Casimir bounds for Cr₂Ni₂ as a square with coupled diagonals

Sites 1, 2 are Cr³⁺ (s = 3/2); sites 3, 4 are Ni²⁺ (s = 1). H = Σ J Sᵢ·Sⱼ over 6 bonds (model values, cm⁻¹):
J = 16 on 1–4, 2–3
J = 10 on 3–4
J = 8 on 1–2
J = −4 on 1–3, 2–4
Bound E₀, the lowest of its 144 energies, by splitting H into solvable pieces.

Bounds are rounded outwards (lower ones down, upper ones up). Gaps, the slack and its shares come from the printed numbers.

If H is a sum of pieces, E₀ is at least the sum of their lowest eigenvalues. S(A) sums the spins on the sites A, so S(A)² = Σ s(s+1) + 2Σ Sᵢ·Sⱼ. Two such spins of sizes a and b, coupled to c (written a ⊗ b → c), have S(A)·S(B) = [c(c+1) − a(a+1) − b(b+1)]/2. Images are under (1 2)(3 4).

Minimizing each bond, E₀ ≥ −8×(3/2)×(3/2 + 1) − 2×4×1×(3/2) − 2×16×1×(3/2 + 1) − 10×1×(1 + 1) = −142. That would need S₁·S(2,4) = −3.75 − 2.5 = −6.25, below its minimum −5.25.

A star is a site with some of its neighbours. A linear program shares the couplings among stars:
  4 S₁·S(2,4) ≥ −4×(3/2)×(5/2 + 1) = −21; likewise S₂·S(1,3)
  5 S₃·S(2,4) ≥ −5×1×(5/2 + 1) = −17.5; likewise S₄·S(1,3)
  −4 S₁·S₃ ≥ −4×(3/2)×1 = −6; likewise S₂·S₄
  7 S₁·S₄ ≥ −7×1×(3/2 + 1) = −17.5; likewise S₂·S₃
Pairs in several pieces get their full J: 2×4 = 8 on 1–2; 7 + 5 + 4 = 16 on 1–4; 2×5 = 10 on 3–4 (and pairs equivalent by symmetry). So E₀ ≥ −2×21 − 2×17.5 − 2×6 − 2×17.5 = −124. Triangles and tetrahedra such as S(1,2,3,4)² gain nothing. Bicliques such as S(1,2)·S(3,4) gain nothing.

Any state's mean energy bounds E₀ from above. A collinear state with 2, 4 down satisfies every bond and gives −2×24 − 18 − 10 − 2×6 = −88. In a coupled state Sᵢ acts as gᵢS(A) (projection theorem), with g = 1 at first. Joining A to B adds the energy K times the product S(A)·S(B), where K = Σ J gᵢgⱼ over the bonds between them:
  Align S(1,3) to 5/2: g = 2/5 for s = 1 and 3/5 for s = 3/2, inner bonds −4×1.5 = −6.
  Align S(2,4) to 5/2: g = 2/5 for s = 1 and 3/5 for s = 3/2, inner bonds −4×1.5 = −6.
  S(1,3) with S(2,4), 5/2 ⊗ 5/2 → 0: product (0 − 8.75 − 8.75)/2 = −8.75, K = 8×(3/5)×(3/5) + 2×16×(2/5)×(3/5) + 10×(2/5)×(2/5) = 12.16, energy −106.4.
So E₀ ≤ −2×6 − 106.4 = −118.4, with S = 0.

method | certified E₀ | relative gap to −119.666
6 bonds | ≥ −142.00 | 19%
+ 16 stars | ≥ −124.00 | 3.6%
+ 5 triangles and tetrahedra | ≥ −124.00 | 3.6%
+ 3 bicliques | ≥ −124.00 | 3.6%
+ mixtures of S(A)², S(B)², S(A)·S(B) (<0.1 s) | ≥ −124.00 | 3.6%
SDP, ⟨O†O⟩ ≥ 0 for O linear in the spins (4 moments, <0.1 s) | ≥ −159.55 | 33%
SDP, O quadratic (17 moments, <0.1 s) | ≥ −119.725 | 0.049%
collinear | ≤ −88.00 | 26%
coupled | ≤ −118.40 | 1.1%
diagonalization (blocks ≤ 8, <0.1 s) | −119.667 to −119.666 | 0

Uncertified ⟨Sᵢ·Sⱼ⟩, averaged over images, in the ground state (coupled state in brackets): −2.95 (−3.15) on 1–2, 1.46 (1.50) on 1–3, −2.26 (−2.10) on 1–4, −1.20 (−1.40) on 3–4. The last split's slack, −119.666 + 124 = 4.334, divides among its pieces by how far their means in that state (from unrounded correlations) exceed their minima:
piece | mean | minimum | share with images
7 S₁·S₄ | −15.83 | −17.5 | 77%
5 S₃·S(2,4) | −17.31 | −17.5 | 9%
4 S₁·S(2,4) | −20.85 | −21 | 7%
−4 S₁·S₃ | −5.85 | −6 | 7%

Diagonalization finds S = 0 for the ground state. It puts other total spins, led by 1, above −107.64, so at least 12.026 cm⁻¹ higher.